Onsager's bound for 61 line charges in an anisotropic harmonic trap

61 classical line charges (or point vortices) move in a plane: 30 of kind A (charge q = 1), 25 of kind B (charge q = 8) and 6 of kind C (charge q = 13). A pair at distance r has the energy −qq′ ln r, and the trap gives each particle q(x² + 3y²)/2. Enclose the lowest energy E₀.

Bounds are rounded outwards (lower ones down, upper ones up). Gaps come from the printed bounds.

Onsager's idea is to smear each charge over a disc of radius a. By Newton's theorem that can only lower the repulsions, and it adds the self-energy q²(1/8 − ½ ln a). The result is a charged fluid, whose energy is convex in its density, so it can't lie below the fluid's equilibrium.

The fluid. A uniform ellipse with charge Q = 308 and semi-axes X, Y has the inner field 2Q(x/X, y/Y)/(X + Y). To cancel the trap it needs X(X + Y) = 616 and Y(X + Y) = 616/3. So (X + Y)² = 2464/3, X = 21.4942 and Y = 7.1647. Its energy is Q²[3/8 − ½ ln((X + Y)/2)] = 94864[3/8 − ¼ ln(616/3)] = −90705.04.

Smearing also raises a particle's trap energy by (1/2)qa². The two costs are least at a² = (1/2)q, when the disc has the fluid's density, and then total q²(3/8 − ½ ln a). The table uses the unrounded a.
kind | a | cost each | cost in all
A | 0.7071 | 0.54829 | 16.45
B | 2 | 1.81929 | 45.48
C | 2.5495 | −15.70864 | −94.25
Subtracting (−32.32) gives E₀ ≥ −90672.72.

The best of 300 numerical descents gives −90672.72 ≤ E₀ ≤ −90666.32. Smearing adds 330.5 to each of its second moments Σqx², which the table compares with the fluid's.
axis | fluid's edge | farthest particle | fluid's moment | crystal's | smeared crystal's
x | 21.49 | 19.80 | 35574 | 35241 | 35572
y | 7.16 | 6.71 | 3953 | 3623 | 3954

Overlapping discs account for 11.4% of the gap (uncertified, from unrounded values): 10 AA pairs within 1.41, the closest at 1.13 (0.3%); 37 AB pairs within 2.71, the closest at 2.30 (1.0%); 13 AC pairs within 3.26, the closest at 2.97 (0.2%); 32 BB pairs within 4.00, the closest at 3.52 (5.0%); 17 BC pairs within 4.55, the closest at 3.92 (4.6%) and 3 CC pairs within 5.10, the closest at 4.79 (0.3%). The rest is the smeared crystal's energy above the fluid's. Relative to Σq² = 2644, the gap is 0.24%. Other shapes, each at its best size, do no better:
smearing | lower bound | gap
hollow rings | −90801 | 5.1%
Gaussian clouds | −90723.8 | 2.2%
discs of one radius, 2.072 | −90733.6 | 2.5%